Four estimates tested against bounds for the transverse-field Ising model on a star with four arms

The bonds ⟨ij⟩ are 1–2, 1–3, 1–4, 1–5. With Pauli matrices, H = Σ J ZᵢZⱼ − Σ h Xᵢ. On which side of the lowest eigenvalue E₀ do the usual estimates from three moments of a state φ fall?
  (a) J = −3; h = 2; φ is built from a configuration of lowest energy
  (b) J = −1; h = 1; φ is spread over all configurations
  (c) J = −1; h = 3; φ is built from a configuration of lowest energy

Bounds are rounded outwards (lower ones down, upper ones up), while estimates and Ritz values are rounded to the nearest. Percentages come from the rounded numbers as printed.

(a) No off-diagonal element is positive, so by Perron–Frobenius some ground state is nonnegative and has every symmetry. Up to the site permutations (2 3 4 5) and (2 3), and flipping all spins, the amplitudes (with their weights) are ψ₁ on ↑↑↑↑↑ (2), ψ₂ on ↓↑↑↑↑ (2), ψ₃ on ↑↓↑↑↑ (8), ψ₄ on ↓↓↑↑↑ (8), ψ₅ on ↑↓↓↑↑ (12). The weight w counts the configurations that share an amplitude. H is symmetric for the squared norm Σ wψ², and ⟨H⟩ = Σ wψ(Hψ)/Σ wψ². On the amplitudes, H acts as
  (Hψ)₁ = −12ψ₁ − 2ψ₂ − 8ψ₃
  (Hψ)₂ = −2ψ₁ + 12ψ₂ − 8ψ₄
  (Hψ)₃ = −2ψ₁ − 6ψ₃ − 2ψ₄ − 6ψ₅
  (Hψ)₄ = −2ψ₂ − 2ψ₃ + 6ψ₄ − 6ψ₅
  (Hψ)₅ = −4ψ₃ − 4ψ₄ − 2ψ₅

φ = (1, 0, 0, 0, 0) has Hφ = (−12, −2, −2, 0, 0) and H²φ = (164, 0, 36, 8, 8). Its means of H, H² and H³ are −24/2, 328/2, −4512/2, so its energy is η = −12, with variance σ² = 20 and third central moment κ = 192. In the span of φ and Hφ, the Ritz values are η + y ± √(y² + σ²) with y = κ/(2σ²), here −36/5 ± √(576/25 + 20) ≈ −13.760, −0.640, and φ's squared overlap with the lower state is p = [1 + y/√(y² + σ²)]/2 ≈ 0.866.

For any positive ψ, the lowest level is a weighted average of the entry-by-entry ratios Hψ/ψ, as the overlap of ψ with that nonnegative ground state shows. So the least ratio is a lower bound (Barta), while ⟨H⟩ is an upper bound. ψ = (60, 6, 20, 5, 8) gives Hψ = (−892, −88, −298, −70, −116), with ratios of about −14.87, −14.67, −14.9, −14, −14.5. The least gives E₀ ≥ −149/10 = −14.9, and ⟨H⟩ = (−107040 − 1056 − 47680 − 2800 − 11136)/(7200 + 72 + 3200 + 200 + 768) ≤ −14.8349.

Hence −14.9 ≤ E₀ ≤ −14.8349, a gap of 2.3% of the trial energy's depth below the best unsymmetrized configuration (at −12). Numerically (uncertified) E₀ ≈ −14.8369, so the lower bound has 97% of the slack.

Set against that enclosure, the estimates from φ (with the Ritz values and p unrounded) are
  Weinstein, η − σ: −16.472, below E₀
  Temple, η − σ²/(β − η) with the upper Ritz value for β: −13.760, above E₀
  Davidson, which multiplies the lower Ritz value's gain on η by 2 − p: −13.997, above E₀
  connected moments, η − σ⁴/κ: −14.083, above E₀
Temple's formula has returned the lower Ritz value, an upper bound: it needs a β that is at most the second level.

(b) Now
  (Hψ)₁ = −4ψ₁ − ψ₂ − 4ψ₃
  (Hψ)₂ = −ψ₁ + 4ψ₂ − 4ψ₄
  (Hψ)₃ = −ψ₁ − 2ψ₃ − ψ₄ − 3ψ₅
  (Hψ)₄ = −ψ₂ − ψ₃ + 2ψ₄ − 3ψ₅
  (Hψ)₅ = −2ψ₃ − 2ψ₄ − ψ₅

φ = (1, 1, 1, 1, 1) has Hφ = (−9, −1, −7, −3, −5) and H²φ = (65, 17, 41, 17, 25). Its means of H, H² and H³ are −160/32, 928/32, −5408/32, so η = −5, with σ² = 4 and κ = 16. The Ritz values are −3 ± √(4 + 4) ≈ −5.828, −0.172, and p ≈ 0.854.

ψ = (50, 9, 24, 9, 13) gives Hψ = (−305, −50, −146, −54, −79), with ratios of about −6.1, −5.56, −6.08, −6, −6.08. The least gives E₀ ≥ −61/10 = −6.1, and ⟨H⟩ = (−30500 − 900 − 28032 − 3888 − 12324)/(5000 + 162 + 4608 + 648 + 2028) ≤ −6.0777.

Hence −6.1 ≤ E₀ ≤ −6.0777, a gap of 1.1% of the trial energy's depth below the best unsymmetrized configuration (at −4). Numerically E₀ ≈ −6.0783, so the lower bound has 97% of the slack.

Set against that enclosure, the estimates from φ (with the Ritz values and p unrounded) are
  Weinstein: −7.000, below E₀
  Temple: −5.828, above E₀
  Davidson: −5.950, above E₀
  connected moments: −6.000, above E₀

(c) Now
  (Hψ)₁ = −4ψ₁ − 3ψ₂ − 12ψ₃
  (Hψ)₂ = −3ψ₁ + 4ψ₂ − 12ψ₄
  (Hψ)₃ = −3ψ₁ − 2ψ₃ − 3ψ₄ − 9ψ₅
  (Hψ)₄ = −3ψ₂ − 3ψ₃ + 2ψ₄ − 9ψ₅
  (Hψ)₅ = −6ψ₃ − 6ψ₄ − 3ψ₅

φ = (1, 0, 0, 0, 0) has Hφ = (−4, −3, −3, 0, 0) and H²φ = (61, 0, 18, 18, 18). Its means of H, H² and H³ are −8/2, 122/2, −920/2, so η = −4, with σ² = 45 and κ = 144. The Ritz values are −12/5 ± √(64/25 + 45) ≈ −9.296, 4.496, and p ≈ 0.616.

ψ = (53, 28, 43, 31, 36) gives Hψ = (−812, −419, −662, −475, −552), with ratios of about −15.32, −14.96, −15.40, −15.32, −15.33. The least gives E₀ ≥ −662/43 ≥ −15.3954, and ⟨H⟩ = (−86072 − 23464 − 227728 − 117800 − 238464)/(5618 + 1568 + 14792 + 7688 + 15552) ≤ −15.3374.

Hence −15.3954 ≤ E₀ ≤ −15.3374, a gap of 0.51% of the trial energy's depth below the best unsymmetrized configuration (at −4). Numerically E₀ ≈ −15.3378, so the lower bound has over 99% of the slack.

Set against that enclosure, the estimates from φ (with the Ritz values and p unrounded) are
  Weinstein: −10.708, above E₀
  Temple: −9.296, above E₀
  Davidson: −11.330, above E₀
  connected moments: −18.063, below E₀
Weinstein's interval η ± σ always holds some level, but here not the lowest.